A moment hierarchy for spins 5/2 on a polyhedron of 13 triangles, 3 pentagons and 3 hexagons

All 19 sites have spin s = 5/2. H = Σ J Sᵢ·Sⱼ over 36 bonds:
J = 1 on the path 1–2–…–19, 1–4, 1–6, 2–4, 2–11, 2–12, 2–13, 3–17, 4–6, 4–17, 5–17, 6–8, 6–9, 7–15, 10–14, 10–15, 14–18, 16–19, 17–19
It has 6.1×10¹⁴ states and 6 site symmetries. Enclose its ground-state energy E₀.

Bounds are rounded outwards (lower ones down, upper ones up). Gaps and percentages come from the printed bounds.

Luttinger–Tisza. As a matrix, J + diag(μ) ⪰ 0 for μ = 2 on {1,3,5}, 3.06 on {2,6,17}, 1.5 on {4}, 2.37 on {7,9,11,13,16,18}, 1.24 on {8,12,19} and 2.34 on {10,14,15}. Then H + ½Σ μSᵢ² is a sum of squares, and E₀ ≥ −½Σ μ s(s+1) = −½(3×2×8.75 + 3×3.06×8.75 + 1.5×8.75 + 6×2.37×8.75 + 3×1.24×8.75 + 3×2.34×8.75) ≥ −182.18. With s² instead, unentangled states have ⟨H⟩ ≥ −130.13.

Or split H into solvable pieces and their symmetry images, and add up the minima. S(A) sums the spins on the sites A:
  0.5 S₇·S(6,8,15) ≥ −0.5×(5/2)×(15/2 + 1) = −10.625 [6 images]
  0.5 S₁·S(2,6) ≥ −0.5×(5/2)×(5 + 1) = −7.5; likewise S₃·S(2,17) and S₅·S(6,17)
  0.25 S(1,2,4)² ≥ 0.25×(1/2)×(3/2) = 0.1875; likewise S(1,4,6)², S(2,3,4)², S(3,4,17)², S(4,5,6)² and S(4,5,17)²
  0.25 S(2,11,12)² ≥ 0.25×(1/2)×(3/2) = 0.1875; likewise S(2,12,13)², S(6,7,8)², S(6,8,9)², S(16,17,19)² and S(17,18,19)²
  0.5 S₁₀·S(9,11) ≥ −0.5×(5/2)×(5 + 1) = −7.5; likewise S₁₄·S(13,18) and S₁₅·S(7,16)
  0.5 S(10,14,15)² ≥ 0.5×(1/2)×(3/2) = 0.375
Pairs in several pieces get their full J: 2×0.5 = 1 on 1–2, 1–4, 2–4, 2–11, 2–12, 7–8, 7–15 (and pairs equivalent by symmetry). Subtract the squares' s(s+1) terms, 10.5×8.75 = 91.875. So E₀ ≥ −6×10.625 − 3×7.5 + 6×0.1875 + 6×0.1875 − 3×7.5 + 0.375 − 91.875 = −198. Luttinger–Tisza's optimum would make 0.5 S₁·S(2,6) ≈ −7.59, below its minimum.

Matrix-product states of spin 7/2 keeping 10, 30, 100 and 300 multiplets (83 s) certify E₀ ≤ −140.86, −144.97, −147.18 and −148.00. From below, minimize ⟨H⟩ over moments that obey ⟨O†O⟩ ≥ 0 for O in a growing span of operators, and two commutator conditions that any ground state meets. Quadratics are Sᵢ·Sⱼ, Sᵢ×Sⱼ and the symmetric traceless tensors SᵢᵃSⱼᵇ (also with i = j). Gaps are relative to the best trial energy, −148.00:
  the identity and the 19 spins, which is Luttinger–Tisza with the best μ (37 moments, <0.1 s): E₀ ≥ −182.09, gap 23%
  + quadratics on the 36 bonds (470 moments, 0.2 s): E₀ ≥ −153.92, gap 4.0%
  + ⟨[H, Sᵢ·Sⱼ×Sₖ]⟩ = 0 on connected sites, where it needs no new moments (470 moments, 0.1 s): E₀ ≥ −153.90, gap 4.0%
  + ⟨[O†, [H, O]]⟩ ≥ 0 on bonds (485 moments, 0.4 s): no gain at this precision
So −8.100 ≤ E₀/19 ≤ −7.789. Entanglement gains at least −130.13 + 148 = 17.87, and the enclosure's width, 5.9, is 33% of that.

The quadratics gain 28.17 in reaching −153.92. That bound falls to −161.87 (28% of the gain lost) without Sᵢ·Sⱼ, falls to −181.96 (over 99% of the gain lost) without Sᵢ×Sⱼ and barely changes without the tensors.

Uncertified mean ⟨Sᵢ·Sⱼ⟩ in the last relaxation (trial state in brackets), for 45 of the 171 pairs:
  distance 1: −5.89 (−5.94) on 6 pairs like 1–2, −2.94 (−2.88) on 3 pairs like 1–4, −1.51 (−1.03) on 3 pairs like 2–4, −4.78 (−5.15) on 6 pairs like 2–11, 2.07 (3.67) on 3 pairs like 2–12, −6.41 (−6.64) on 6 pairs like 7–8, −5.85 (−5.65) on 6 pairs like 7–15
  distance 2: 6.36 (5.98) on 3 pairs like 1–3
  distance 3: −1.67 (−2.19) on 3 pairs like 1–10
  distance 4: 3.25 (0.74) on 6 pairs like 7–12
The pieces' gap of 34% arises as the trial state's unrounded correlations give 0.5 S₇·S(6,8,15) ≈ −8.7 against −10.625, 0.5 S₁·S(2,6) ≈ −5.9 against −7.5, 0.25 S(1,2,4)² ≈ 1.6 against 0.1875, 0.25 S(2,11,12)² ≈ 2.5 against 0.1875, 0.5 S₁₀·S(9,11) ≈ −5.7 against −7.5 and 0.5 S(10,14,15)² ≈ 6.1 against 0.375.

With ⟨H⟩ at most the trial energy, quadratics and commutators certify that in any ground state ⟨Sᵢ·Sⱼ⟩, averaged over the 3 pairs like 2–12, is in [−4.41, 6.25], which leaves its sign open. Likewise S(S+1) ≤ 190, so the total spin is at most 25/2.